How much do the electrons of Cr¹⁶⁺ repel?

Cr¹⁶⁺ (oxygen-like chromium) has 8 electrons and a fixed nucleus, with H = Σᵢ(−½∇ᵢ² − 24/rᵢ) + W (continuum, nonrelativistic, atomic units), where W sums 1/rᵢⱼ over 28 pairs. Bound ⟨W⟩ and ⟨Σ1/rᵢ⟩ in an exact ground state, of energy E.

Bounds are rounded outwards (lower ones down, upper ones up). The gap and percentages come from the printed numbers.

The Hartree–Fock determinant 1s² 2s² 2p⁴ ³P gives E ≤ −879.9. So for any number t, a lower bound L on H + tW gives, in the ground state, t⟨W⟩ ≥ L − E ≥ L + 879.9. Smearing the 8 electrons to Gaussians of width s lowers their repulsion, and their difference from a screening charge (charges q shaped like exp(−r²/a²)) has a positive Coulomb energy. Dropping that square gives Onsager's inequality W ≥ Σᵢu(rᵢ) − D, with u(r) = maxₛ[Σq erf(r/√(a² + s²))/r − 1/(√(2π)s)] and D = ΣΣqq′/√(π(a² + a′²)). That leaves independent electrons, whose lowest levels we add up. At t = 0, (q, a) = (1.51, 0.062), (2.75, 0.16), (3.71, 0.3) gives D ≤ 133.64 (the unrounded sum of self-energies near 14.7, 18.9, 18.3 and cross terms near 27.3, 20.6, 33.9). At a few radii, with one term for each Gaussian and the smeared electron's self-energy last, adding the terms as rounded:

r | best s | u(r) | screened charge 24 − ru
0.05 | 0.051 | 18.8 + 17.9 + 13.6 − 7.8 = 42.5 | 21.9
0.1 | 0.069 | 13.2 + 16.0 + 13.1 − 5.8 = 36.5 | 20.4
0.2 | 0.11 | 7.4 + 11.8 + 11.6 − 3.6 = 27.2 | 18.6
0.5 | 0.26 | 3.00 + 5.39 + 6.86 − 1.53 = 13.72 | 17.1

Lower bounds on the filled levels of −½∇² − 24/r + u are 1s² −247.15, 2s² −47.80, 2p⁴ −45.18, so E ≥ −770.62 − 133.64 ≥ −904.3. That gap, 24.4 or 2.8% of the upper bound's size, gets divided by t, so t can't be small, while a large t distorts the atom.

The ground state's kinetic energy is |E| (virial theorem), so rescaling it gives the sharper 2|E| − t⟨W⟩ ≤ 2√(|E||L|). As |E| − √(|E||L|) grows with |E| here, 879.9 may stand for |E|. The table shows both versions.

t | L | ⟨W⟩, plain | ⟨W⟩, rescaled
−1 | −1008.0 | ≤ 129 | ≤ 124
−0.95 | −1002.7 | ≤ 130 | ≤ 126
−0.7 | −975.8 | ≤ 137 | ≤ 134
−0.5 | −954.9 | ≤ 150 | ≤ 147
−0.2 | −924.2 | ≤ 222 | ≤ 219
0.5 | −856.5 | ≥ 46 | ≥ 47
1 | −811.6 | ≥ 68 | ≥ 69
1.5 | −769.7 | ≥ 73 | ≥ 75
2 | −730.9 | ≥ 74 | ≥ 77
3 | −666.8 | ≥ 71 | ≥ 75
5 | −594.0 | ≥ 57 | ≥ 62

At t = −1, the repulsion is gone, and L = −24²(2/2 + 6/8). Hence ⟨W⟩ ≤ 2(879.9 − √(879.9 × 1008.0))/(−1) ≤ 124.

At t = 2, with u and D multiplied by 3, (q, a) = (1.68, 0.07), (2.71, 0.21), (3.56, 0.44) gives 3D ≤ 306.64 (the unrounded sum of self-energies near 48.3, 41.9, 34.5 and cross terms near 69.6, 45.4, 67.0) and, per electron, the lower bounds 1s² −187.39, 2s² −11.50, 2p⁴ −6.61, so H + tW ≥ −424.22 − 306.64 ≥ −730.9. Hence ⟨W⟩ ≥ 2(879.9 − √(879.9 × 730.9))/2 ≥ 77.

So 77 ≤ ⟨W⟩ ≤ 124, around the determinant's 120. The width is 39% of that value and 1.9 times the energy gap, and rescaling removed 15% of the plain interval. The virial theorem also gives 24⟨Σ1/rᵢ⟩ = ⟨W⟩ + 2|E|, so ⟨Σ1/rᵢ⟩ is between (77 + 1759.8)/24 ≥ 76.5 and (124 + 1808.6)/24 ≤ 80.6. The determinant has 2 × 23.57 + 2 × 5.24 + 4 × 5.18 ≈ 78.3, subshell by subshell. The ratio of repulsion to nuclear attraction, ⟨W⟩/(⟨W⟩ + 2|E|), lies between 0.040 and 0.066.